Ten quantum particles joined as a tree with six leaves: bounds from springs

Ten distinguishable particles of mass 1 move in the three-dimensional continuum at zero total momentum. They are bonded along 1–2, 1–3, 2–5, 2–9, 2–10, 3–4, 5–6, 5–7, 5–8, and H = Σpᵢ²/2mᵢ + Σ_bonds v(r), with ħ = 1. Bound the ground-state energy E for v = −1/r and v = r⁴.

Bounds are rounded outwards (lower ones down, upper ones up), and the constants in their formulas in the safe direction. Percentages come from the printed numbers.

If the kinetic energy is at least Σap², with each p conjugate to its bond, then E is at least the sum of the lowest levels e(a) of ap² + v. The naive split divides each particle's 1/2m equally among its bonds. Any springs kr²/2 on the bonds give a split that wastes nothing: if their ground state has ⟨r²⟩ = (3/2)D on a bond, then a = kD²/2 and p = Σₗ⟨rₗ·r⟩pₗ/⟨r²⟩ (optimized Hall–Post). In the tables D, a and e are rounded down in turn, and sums count each bond of a row. For k = 1 the normal modes' z = ω² solve (z − 1)³(z⁶ − 15z⁵ + 82z⁴ − 200z³ + 213z² − 85z + 10) = 0, and are 0.202, 0.470, 1, 1, 1, 1.47, 3.06, 4.11, 5.68, so Σω = ΣD ≈ 11.51.
bonds | naive a | D | a
1–2 | 1/4 + 1/8 = 3/8 | 1.21347 | 0.73625
1–3 | 1/4 + 1/4 = 1/2 | 1.28615 | 0.82709
2–5 | 1/8 + 1/8 = 1/4 | 1.14049 | 0.65035
2–9, 2–10 | 1/8 + 1/2 = 5/8 | 1.30129 | 0.84667
3–4 | 1/4 + 1/2 = 3/4 | 1.35709 | 0.92084
5–6, 5–7, 5–8 | 1/8 + 1/2 = 5/8 | 1.30326 | 0.84924

For v = −1/r, scaling gives e(a) = −0.25/a. The best springs obey k ∝ 1/D^(3/2), solved by iteration (0.1 s) and rounded.
bond | naive e | e at k = 1 | tuned k | D | a | e
1–2 | −0.6667 | −0.3396 | 0.83 | 1.3497 | 0.7560 | −0.3307
1–3 | −0.5000 | −0.3023 | 0.64 | 1.6033 | 0.8225 | −0.3040
2–5 | −1.0000 | −0.3845 | 1 | 1.1903 | 0.7084 | −0.3530
2–9 (×2) | −0.4000 | −0.2953 | 0.63 | 1.6224 | 0.8291 | −0.3016
3–4 | −0.3334 | −0.2715 | 0.48 | 1.9423 | 0.9054 | −0.2762
5–6 (×3) | −0.4000 | −0.2944 | 0.61 | 1.6547 | 0.8350 | −0.2995
Summing over bonds gives E ≥ −4.5001 (naive), −2.7717 (k = 1) and −2.7656 (tuned k). Parabolas α + 0.0308 kr²/2 that touch v lie above it, so envelope theory gives Σα + (3/2)Σω ≤ −3.6878 + 14.0126 × √0.0308, and E ≤ −1.2285. A Gaussian with variances sD has ⟨H⟩ ≤ 3.5032/s − 5.7342/√s, so E ≤ −2.3464 at s = 1.49. Write it as exp(−ρ²/4s). Any function of this hyperradius ρ sees at most −0.51900∇² − 28.959/ρ in 27 dimensions, the operator that reproduces those terms, so E ≤ −2.3903. On a tree, a product of two-body ground states has no cross terms, so E ≤ 9 e(1) ≤ −2.2500.
Thus −2.7656 ≤ E ≤ −2.3903. Relative to the best upper bound, the three splits fall short by 88%, 16% and 16%, and the envelope misses by 49%. Tuning the springs closes 2% of the gap left at k = 1.

For v = r⁴, scaling gives e(a) ≥ 3.79967 a^(2/3). The best springs obey k ∝ D, solved by iteration (0.1 s) and rounded.
bond | naive e | e at k = 1 | tuned k | D | a | e
1–2 | 1.975 | 3.09810 | 0.93 | 1.25659 | 0.73424 | 3.09246
1–3 | 2.393 | 3.34796 | 0.96 | 1.31293 | 0.82741 | 3.34882
2–5 | 1.507 | 2.85218 | 0.88 | 1.20422 | 0.63806 | 2.81613
2–9 (×2) | 2.777 | 3.40059 | 0.97 | 1.32373 | 0.84984 | 3.40908
3–4 | 3.136 | 3.59640 | 1 | 1.35857 | 0.92285 | 3.60163
5–6 (×3) | 2.777 | 3.40747 | 0.97 | 1.32516 | 0.85168 | 3.41399
Summing over bonds gives E ≥ 22.896 (naive), 29.91823 (k = 1) and 29.91917 (tuned k). Parabolas α + 4.06 kr²/2 that touch v lie below it, so envelope theory gives Σα + (3/2)Σω ≥ −8.516 + 16.907 × √4.06, and E ≥ 25.550. A Gaussian with variances sD has ⟨H⟩ ≤ 4.2269/s + 230.58 s², so E ≤ 30.297 at s = 0.209. Functions of its hyperradius see at most −0.62621∇² + 0.29449 ρ⁴ in 27 dimensions, so E ≤ 30.228. On a tree, a product of two-body ground states has no cross terms, so E ≤ 9 e(1) ≤ 34.198, as e(1) ≤ 3.79968.
Thus 29.91917 ≤ E ≤ 30.228. Relative to the best upper bound, the three splits fall short by 24%, 1.0% and 1.0%, and the envelope misses by 15%. Tuning the springs closes under 1% of the gap left at k = 1.